Bosons at fillings 1/2, 1 and 4 of the lowest Landau level, with V₀ = 1, V₂ = 0.3, V₄ = 1 and V₆ = 0.5

Spinless bosons on the infinite plane are confined to the lowest Landau level, with ν particles per flux quantum. A pair with relative angular momentum m costs Vₘ, with V₀ = 1, V₂ = 0.3, V₄ = 1 and V₆ = 0.5, and all others zero. We bound e, the least energy per particle, in this projected model.

Bounds are rounded outwards: lower ones down, and upper ones (the trial states' energies) up. Gaps and percentages come from the printed numbers.

The guiding centres Rⱼ have a structure factor s = ⟨|Σⱼ exp(ik·Rⱼ)|²⟩/N ≥ 0, averaged over angles and without the mean density's peak. Write x = k² and [f] = ∫s f exp(−x/2) dx. A particle has on average aₘ = 2ν − 2(−1)ᵐ + [Lₘ] ≥ 0 partners of relative angular momentum m, with Laguerre's Lₘ(x). The statistics make aₘ = 0 for odd m. With U = L₀ + 0.3L₂ + L₄ + 0.5L₆ = 14/5 − (38/5)x + (69/10)x² − (7/3)x³ + (17/48)x⁴ − (1/40)x⁵ + (1/1440)x⁶, e = ½ΣVₘaₘ = 2.8ν − 2.8 + [U]/2. Since s ≥ 0, any W ≤ U has [W] ≤ [U]. A certificate is a W whose moment the constraints bound from below. Interval arithmetic proves each inequality for all x > 0.

ν = 1/2.
W = 0.31L₀ − 0.43L₁ − 0.18L₃ + 0.88L₄ − 0.06L₅ + 0.47L₆ = 0.99 − 5.07x + 11.19x²/2 − 12.14x³/6 + 7.63x⁴/24 − 2.76x⁵/120 + 0.47x⁶/720 ≤ U

x | 0.5 | 1 | 2.1 | 4 | 6.7 | 10 | 14.9
U | 0.455 | 0.097 | 1.586 | 1.378 | −1.187 | 19.58 | 398
W | −0.380 | −0.213 | 1.578 | 1.245 | −1.205 | 18.40 | 396

So [W] = 4.66 − 1.98ν + 0.31a₀ + 0.88a₄ + 0.47a₆, and e ≥ −1.4 + 1.835 = 0.435.

ν = 1.
W = −0.54L₁ − 0.14L₃ + 0.93L₄ − 0.02L₅ + 0.48L₆ = 0.71 − 5.54x + 12.16x²/2 − 12.98x³/6 + 8.03x⁴/24 − 2.86x⁵/120 + 0.48x⁶/720 ≤ U

x | 0.5 | 1 | 2 | 3.6 | 6.6 | 10 | 14.1
U | 0.455 | 0.097 | 1.444 | 1.882 | −1.283 | 19.58 | 249
W | −0.790 | −0.602 | 1.277 | 1.868 | −1.466 | 19.14 | 248

So [W] = 4.22 − 1.42ν + 0.93a₄ + 0.48a₆, and e ≥ 1.4.

ν = 4.
W = −0.4L₃ + 0.4L₄ − 0.2L₅ + 0.1L₆ = −0.1 + 0.7x²/2 − 1.2x³/6 + 0.9x⁴/24 − 0.4x⁵/120 + 0.1x⁶/720 ≤ U

x | 0.5 | 0.9 | 2 | 4 | 6.1 | 12.6
U | 0.455 | 0.066 | 1.444 | 1.378 | −1.431 | 101
W | −0.035 | 0.060 | 0.202 | −0.544 | −1.548 | 97.73

So [W] = 2.2 + 0.2ν + 0.4a₄ + 0.1a₆, and e ≥ 8.4 + 1.5 = 9.9.

From above, a condensate with one vortex in each cell of area 2π has e = νΣU(G²) exp(−G²/2), over all reciprocal vectors. The triangular lattice's first shells, of six each, have G² = 4π/√3 times 1, 3 and 4, where U = −0.2035, 10250 and 100000. The table sums all shells, unrounded. Laughlin's 1/p state has aₘ = 0 for m < p, so its energy is at most the largest that the constraints then allow.

State | ν = 1/2 | ν = 1 | ν = 4
triangular vortex lattice | 2.12 | 4.23 | 16.9
square vortex lattice | 1.99 | 3.97 | 15.9
Laughlin fluid | 2.83 (1/2) | – | –
domains of Laughlin's 1/2 and a vortex lattice | – | 4.61 (lattice at ν = 5/4) | –

Optimized lower bounds follow, first from the pair constraints up to a given m, and last with one group of them left out.

Constraints | ν = 1/2 | ν = 1 | ν = 4 | Time
m ≤ 6 | 0.44 | 1.47 | 10.1 | 0.02 s
m ≤ 7 | 0.44 | 1.47 | 10.1 | 0.03 s
m ≤ 11 | 0.51 | 1.89 | 11.1 | 0.04 s
m ≤ 15 | 0.52 | 1.91 | 11.1 | 0.05 s
m ≤ 19 | 0.52 | 1.95 | 11.2 | 0.07 s
m ≤ 19 without the statistics' zeros | 0 | 0 | 7.4 | –
m ≤ 19 without aₘ ≥ 0 | −0.92 | 0.64 | 10.0 | –

With gaps relative to the best trial energy:
At ν = 1/2, 0.52 ≤ e ≤ 1.99 (74%).
At ν = 1, 1.95 ≤ e ≤ 3.97 (51%).
At ν = 4, 11.2 ≤ e ≤ 15.9 (30%).

The first amplitudes at the relaxations' optima are uncertified, and 0 means under 0.0005.

m | 0 | 2 | 4 | 6
ν = 1/2: aₘ with pair constraints | 0 | 3.52 | 0 | 0
in the best trial state | 1.18 | 2.83 | 1.13 | 1.62
ν = 1: aₘ with pair constraints | 2.07 | 6.12 | 0 | 0
in the best trial state | 2.36 | 5.65 | 2.26 | 3.24
ν = 4: aₘ with pair constraints | 17.31 | 17.12 | 0 | 0
in the best trial state | 9.44 | 22.61 | 9.02 | 12.97